The Neumann gap of a polyomino of 26 squares

· · · · · · · A · ·
· · · · · · · B · ·
· · · · C D · E · ·
· · · · · F · G · ·
· · · · · H I J K L
· · · M N O P · · ·
Q R S T · · U V · ·
W · · X · · · · · ·
· · · Y · · · · · ·
· · · Z · · · · · ·

With ∂ψ/∂n = 0 on the boundary of these 26 unit squares, the continuum −∇² has λ₁ = 0. Bound λ₂. Where is its eigenfunction steepest?

Bounds are rounded outwards (lower ones down, upper ones up). Widths come from the printed bounds.

Let m be the mean of ψ on a square. Over adjacent pairs, Σ(m − m′)² ≤ ∫|∇ψ|², and the variance within the squares is at most ∫|∇ψ|²/π². Adding the variances between and within them gives 1/λ₂ ≤ 1/a + 1/π², where a is the gap of the squares' graph Laplacian.

Dropping IP leaves a tree. Join every pair of squares by its path. By Cauchy–Schwarz, 26/a is at most the largest total length of the paths through one link.

link | smaller side | sizes | each side's summed distances to it | total length
HO | ABCDEFGHIJKL | 12, 14 | 34, 49 | 12×14 + 14×34 + 12×49 = 1232
NO | MNQRSTWXYZ | 10, 16 | 33, 52 | 10×16 + 16×33 + 10×52 = 1208
MN | MQRSTWXYZ | 9, 17 | 24, 68 | 9×17 + 17×24 + 9×68 = 1173
MT | QRSTWXYZ | 8, 18 | 16, 85 | 8×18 + 18×16 + 8×85 = 1112
HI | ABEGIJKL | 8, 18 | 20, 69 | 8×18 + 18×20 + 8×69 = 1056
IJ | ABEGJKL | 7, 19 | 13, 87 | 7×19 + 19×13 + 7×87 = 989
GJ | ABEG | 4, 22 | 6, 109 | 4×22 + 22×6 + 4×109 = 656
ST | QRSW | 4, 22 | 6, 109 | 4×22 + 22×6 + 4×109 = 656
EG | ABE | 3, 23 | 3, 131 | 3×23 + 23×3 + 3×131 = 531
RS | QRW | 3, 23 | 3, 131 | 3×23 + 23×3 + 3×131 = 531
TX | XYZ | 3, 23 | 3, 113 | 3×23 + 23×3 + 3×113 = 477
FH | CDF | 3, 23 | 3, 91 | 3×23 + 23×3 + 3×91 = 411
OP | PUV | 3, 23 | 3, 89 | 3×23 + 23×3 + 3×89 = 405
BE | AB | 2, 24 | 1, 154 | 2×24 + 24×1 + 2×154 = 380
QR | QW | 2, 24 | 1, 154 | 2×24 + 24×1 + 2×154 = 380
XY | YZ | 2, 24 | 1, 136 | 2×24 + 24×1 + 2×136 = 344
JK | KL | 2, 24 | 1, 116 | 2×24 + 24×1 + 2×116 = 304
DF | CD | 2, 24 | 1, 114 | 2×24 + 24×1 + 2×114 = 300
PU | UV | 2, 24 | 1, 112 | 2×24 + 24×1 + 2×112 = 296
AB | A | 1, 25 | 0, 178 | 25 + 178 = 203
QW | W | 1, 25 | 0, 178 | 25 + 178 = 203
YZ | Z | 1, 25 | 0, 160 | 25 + 160 = 185
KL | L | 1, 25 | 0, 140 | 25 + 140 = 165
CD | C | 1, 25 | 0, 138 | 25 + 138 = 163
UV | V | 1, 25 | 0, 136 | 25 + 136 = 161

So a ≥ 13/616 and λ₂ ≥ 0.0210. The full Laplacian has the diagonal (1, 2, 1, 2, 2, 2, 2, 3, 3, 3, 2, 1, 2, 2, 3, 3, 2, 2, 2, 3, 2, 1, 1, 2, 2, 1). With 0.0372 taken off it, the pivots are 0.963, 0.924, 0.963, 0.924, 0.881, 0.881, 0.827, 1.83, 2.42, 1.34, 1.22, 0.141, 1.96, 1.45, 1.40, 0.086, 1.96, 1.45, 1.27, −0.438, 39.4, 0.937, 0.130, 1.08, 1.04, 0.00072. Only T's is negative, so a > 0.0372 and λ₂ ≥ 0.0370. From above, try a bilinear ψ with these corner values:

  ·   ·   ·   ·   ·   ·   · −18 −18   ·   ·
  ·   ·   ·   ·   ·   ·   · −18 −18   ·   ·
  ·   ·   ·   ·  −7  −7  −7 −16 −16   ·   ·
  ·   ·   ·   ·  −7  −7  −7 −14 −14   ·   ·
  ·   ·   ·   ·   ·  −6  −6 −10 −12 −13 −13
  ·   ·   ·   9   6  −1  −5  −8 −12 −13 −13
 21  20  17  13   8   0  −5  −6  −6   ·   ·
 21  20  17  15  15   ·  −6  −6  −6   ·   ·
 21  21   ·  17  17   ·   ·   ·   ·   ·   ·
  ·   ·   ·  18  18   ·   ·   ·   ·   ·   ·
  ·   ·   ·  19  19   ·   ·   ·   ·   ·   ·

Summed from A to Z, ∫|∇ψ|² = (0 + 24 + 0 + 0 + 24 + 6 + 64 + 94 + 88 + 64 + 6 + 0 + 154 + 352 + 124 + 34 + 6 + 54 + 64 + 184 + 4 + 0 + 4 + 24 + 6 + 6)/6 = 231, ∫ψ² = (11664 + 10416 + 1764 + 1764 + 8112 + 1524 + 5656 + 772 + 1936 + 4000 + 5628 + 6084 + 2992 + 556 + 334 + 1312 + 15132 + 12348 + 8680 + 5938 + 1192 + 1296 + 15502 + 9228 + 11028 + 12324)/36 = 26197/6 and ∫ψ = 1. Without its mean, ψ gives λ₂ ≤ 0.0530. On triangles of diameter h, Crouzeix–Raviart elements with Liu's correction, and conforming linear ones, give these lower and upper bounds:

h | edges | lower | upper | width/upper | time
1 | 182 | 0.0417 | 0.0528 | 21% | 10 ms
1/2 | 676 | 0.0444 | 0.0490 | 9.4% | 10 ms
1/4 | 2600 | 0.0457 | 0.0476 | 4.0% | 40 ms
1/8 | 10192 | 0.04622 | 0.04694 | 1.5% | 0.3 s (also bounding λ₃ to λ₆)

As the last mesh also gives λ₃ ≥ 0.123, the level is simple. An accurate trial state spends these percentages of its kinetic energy in each square, uncertified:

 ·  ·  ·  ·  ·  ·  · <1  ·  ·
 ·  ·  ·  ·  ·  ·  ·  1  ·  ·
 ·  ·  ·  · <1 <1  ·  2  ·  ·
 ·  ·  ·  ·  · <1  ·  4  ·  ·
 ·  ·  ·  ·  ·  5  6  5 <1 <1
 ·  ·  · 12 26 12  3  ·  ·  ·
 1  3  6 11  ·  · <1 <1  ·  ·
<1  ·  ·  2  ·  ·  ·  ·  ·  ·
 ·  ·  ·  1  ·  ·  ·  ·  ·  ·
 ·  ·  · <1  ·  ·  ·  ·  ·  ·

M, N and O take 50% of it, on 12% of the area.